Building the Kantorovich potential of four electrons on 12 sites of a face-centred cubic lattice

A finite lattice model has four electrons, at most two per site. With coordinates in units of 1/√2, the sites are A (3,0,0), B (3,1,1), C (2,2,1), D (4,2,1), E (1,3,1), F (0,1,2), G (2,1,2), H (1,2,2), J (3,2,2), K (2,3,2), L (2,2,3), M (1,3,3). The Coulomb pair energy 100/r is rounded to w = 100, 71, 58, 50, 45, 41, 38, 33, 30 at squared distances r² = 1, 2, 3, 4, 5, 6, 7, 9, 11. A pair on one site has w = 150. The mean occupations are ρ = A 0.5, B 0.4, C 0.2, D 0.2, E 0.2, F 0.5, G 0.5, H 0.3, J 0.3, K 0.2, L 0.4, M 0.3. A plan is a mixture of configurations (lists of occupied sites) with these means, and V is the least mean repulsion of any plan. No quantum state with these occupations has less.

The pair energies are
    A   B   C   D   E   F   G   H   J   K   L   M
A 150 100  58  58  38  38  58  41  50  38  38  30
B     150 100 100  50  45 100  58 100  58  58  41
C         150  71 100  58 100 100 100 100  71  58
D             150  45  33  58  45 100  58  50  38
E                 150  58  58 100  58 100  58  71
F                     150  71 100  45  50  58  58
G                         150 100 100  71 100  58
H                             150  71 100 100 100
J                                 150 100 100  58
K                                     150 100 100
L                                         150 100
M                                             150

Given any potential u on the sites, call a configuration's repulsion minus its sum of u its net energy. If c is the lowest of the 1221 net energies, averaging gives V ≥ c + Σ u_i ρ_i. Start from the Hartree potential Σ_j w_ij ρ_j, rounded: u = A 253, B 327, C 338, D 254, E 268, F 271, G 354, H 349, J 333, K 314, L 327, M 275. The lowest is BCFL, with c = 390 − 327 − 338 − 271 − 327 = −873, so V ≥ −873 + 1222.5 = 349.5.

If every lowest configuration has at most k electrons in a set S, but ρ(S) > k, raising u on S by δ gains δ(ρ(S) − k), until a fuller configuration ties. Each step scans many sets for an S with a large gain. It lists the configurations that are lowest, then one that ties with them soonest and its present net energy.
1. S = DM has ρ = 0.5 but gets none from BCFL. AGJM has 1 there, at 354 − 253 − 354 − 333 − 275 = −861, so δ = 12. Now u = (253, 327, 338, 266, 268, 271, 354, 349, 333, 314, 327, 287), c = −873, V ≥ 355.5.
2. S = DE has ρ = 0.4 but gets none from AGJM, BCFL. BEFL has 1 there, at 327 − 327 − 268 − 271 − 327 = −866, so δ = 7. Now u = (253, 327, 338, 273, 275, 271, 354, 349, 333, 314, 327, 287), c = −873, V ≥ 358.3.
3. S = ABCDEGHK has ρ = 2.5 but gets 2 from AGJM, BCFL, BEFL. ADGH has 4 there, at 360 − 253 − 273 − 354 − 349 = −869, so δ = 4/2 = 2. Now u = (255, 329, 340, 275, 277, 271, 356, 351, 333, 316, 327, 287), c = −877, V ≥ 359.3.
4. S = HJKL has ρ = 1.2 but gets 1 from ADGH, AGJM, BCFL, BEFL, BFGK, DFGK. ADHL has 2 there, at 332 − 255 − 275 − 351 − 327 = −876, so δ = 1. Now u = (255, 329, 340, 275, 277, 271, 356, 352, 334, 317, 328, 287), c = −878, V ≥ 359.5.
5. S = ACEK has ρ = 1.1 but gets 1 from ADGH, ADHL, AGJM, AHJM, BCFL, BEFL, BFGK, DFGK. ACGM has 2 there, at 362 − 255 − 340 − 356 − 287 = −876, so δ = 2. Now u = (257, 329, 342, 275, 279, 271, 356, 352, 334, 319, 328, 287), c = −880, V ≥ 359.7.
6. S = CEGHJKL has ρ = 2.1 but gets 2 from ACGM, ADGH, ADHL, AGJM, AHJM, BCFL, BEFL, BFGK, DFGK. AGHJ has 3 there, at 420 − 257 − 356 − 352 − 334 = −879, so δ = 1. Now u = (257, 329, 343, 275, 280, 271, 357, 353, 335, 320, 329, 287), c = −882, V ≥ 359.8.

The lowest configurations can now be mixed into ρ, and such a plan attains the bound:
probability | configuration | repulsion | sum of u
0.2 | BEFL | 50 + 45 + 58 + 58 + 58 + 58 = 327 | 1209
0.1 | ACGM | 58 + 58 + 30 + 100 + 58 + 58 = 362 | 1244
0.1 | ADHL | 58 + 41 + 38 + 45 + 50 + 100 = 332 | 1214
0.1 | AGHJ | 58 + 41 + 50 + 100 + 100 + 71 = 420 | 1302
0.1 | AGJM | 58 + 50 + 30 + 100 + 58 + 58 = 354 | 1236
0.1 | AHJM | 41 + 50 + 30 + 71 + 100 + 58 = 350 | 1232
0.1 | BCFL | 100 + 45 + 58 + 58 + 71 + 58 = 390 | 1272
0.1 | BFGK | 45 + 100 + 58 + 71 + 50 + 71 = 395 | 1277
0.1 | DFGK | 33 + 58 + 58 + 71 + 50 + 71 = 341 | 1223
Hence V = 0.2·327 + 0.1·362 + 0.1·332 + 0.1·420 + 0.1·354 + 0.1·350 + 0.1·390 + 0.1·395 + 0.1·341 = 359.8, which is 251.64 below the mean field, ½Σ_ij w_ij ρ_i ρ_j = 611.44. Relative to that 251.64, the gap was 4.1% initially, 1.7% after step 1, 0.20% after step 3 and 0.040% after step 5.